The ground-state spin of Mn₆Fe as a pair of butterflies sharing a wing tip

Sites 1, 2, 3, 5, 6, 7 are Mn²⁺ (s = 5/2); site 4 is Fe³⁺ (s = 5/2). H = Σ J Sᵢ·Sⱼ over 10 bonds (model values, cm⁻¹):
J = 20 on 1–4, 2–4, 4–5, 4–6
J = 2 on 1–3, 2–3, 5–7, 6–7
J = 1 on 1–2, 5–6
Without diagonalizing, which total spin from 1/2 to 35/2 has the least energy E(S)? M is the total Sᶻ.

Bounds are rounded outwards (lower ones down, upper ones up). Differences and the percentage come from the printed bounds.

Lieb–Mattis fails on the loop 1–2–3–1, with its 3 antiferromagnetic bonds. A best collinear state turns 3, 4, 7 down and frustrates 1–2, 5–6, for an energy −562.5 + 2×12.5 = −537.5 and |M| = 5/2.

S(A) sums the spins on the sites A, and a ⊗ b → c gives the sizes of two spins and of their sum. In a coupled state Sᵢ acts as gᵢS(A) (projection theorem), with g = 1 at first. Joining A to B adds the energy K times the product S(A)·S(B), where K = Σ J gᵢgⱼ over the bonds between them:
  Align S(1,2,5,6) to 10: g = 1/4, inner bonds 2×1×6.25 = 12.5.
  Align S(3,4,7) to 15/2: g = 1/3.
  S(1,2,5,6) with S(3,4,7), 10 ⊗ 15/2 → 5/2: product (8.75 − 110 − 63.75)/2 = −82.5, K = 4×2×(1/4)×(1/3) + 4×20×(1/4)×(1/3) = 22/3, energy −605.
So min E ≤ 12.5 − 605 = −592.5, with S = 5/2. A matrix-product state certifies E(5/2) ≤ −593.35. Any sector with a lower bound above that is out.

Split H − 6M into solvable pieces, whose minima add up to a lower bound. M′ is a piece's own M:
  19 S₄·S(1,2,5,6) is least at 5/2 ⊗ 10 → 15/2: 19×(−27.5) = −522.5
  0.5 S(1,2,3)² − 3M′ is least at spin 5/2: 0.5×8.75 − 3×(5/2) = −3.125; likewise S(5,6,7)²
  S(1,2)·S(3,4) − 3M′ is least at 5 ⊗ 5 → 2: −27 − 3×2 = −33; likewise S(4,7)·S(5,6)
Bonds in several pieces get their full J: 2×1 = 2 on 1–3; 19 + 1 = 20 on 1–4 (and bonds equivalent by symmetry). The pieces' fields total 2×3 = 6 on every site. Subtract the squares' s(s+1) terms, 26.25. The sum is −522.5 − 2×3.125 − 2×33 − 26.25 = −621, so at M = S, E(S) ≥ −621 + 6S. That reaches −593.35 at S ≈ 4.61, and excludes S ≥ 11/2.

A moment bound minimizes ⟨H⟩ requiring only ⟨O†O⟩ ≥ 0 for spin polynomials O of a given degree (at degree 3, scalars and vectors on connected sites), and that S² acts as S(S+1) in the moments used. Optimality adds two facts about a sector's lowest state: ⟨[H, Sᵢ·Sⱼ×Sₖ]⟩ = 0, and ⟨[O, [H, O]]⟩ ≥ 0 for O = Σ c Sᵢ·Sⱼ. Certified bounds on E(S) (costs are for S = 5/2), with a dash where one wasn't run:
S | multiplets | degree 1 (7 moments, <0.1 s) ≥ | degree 2 (61, <0.1 s) ≥ | + optimality (61, <0.1 s) ≥ | + degree 3 (182, 0.2 s) ≥ | trial ≤
1/2 | 1050 | −627.65 | −493.28 | – | – | –
3/2 | 1974 | −691.81 | −543.60 | −543.58 | −543.55 | −543.28
5/2 | 2666 | −752.51 | −593.39 | −593.38 | −593.36 | −593.35
7/2 | 3060 | −747.89 | −588.91 | −588.90 | −588.80 | −588.78
9/2 | 3150 | −741.95 | −583.08 | – | – | –
The spins not listed are already excluded.

Degree 1 removes none; degree 2 removes S = 1/2, 3/2, 7/2 and 9/2. E(5/2) is enclosed to 0.01 cm⁻¹ (0.0017% of 593.35). So the ground state has S = 5/2, as the collinear state suggests. The lowest level of another spin lies between −588.8 + 593.35 = 4.55 and −588.78 + 593.36 = 4.58 cm⁻¹ higher.

Uncertified mean ⟨Sᶻᵢ⟩ at M = S = 5/2 in the last relaxation (trial state in brackets): 1.96 (1.96) on {1,2,5,6}, −1.78 (−1.78) on {3,7}, −1.79 (−1.79) on {4}. Over all sites they add up to M, apart from rounding.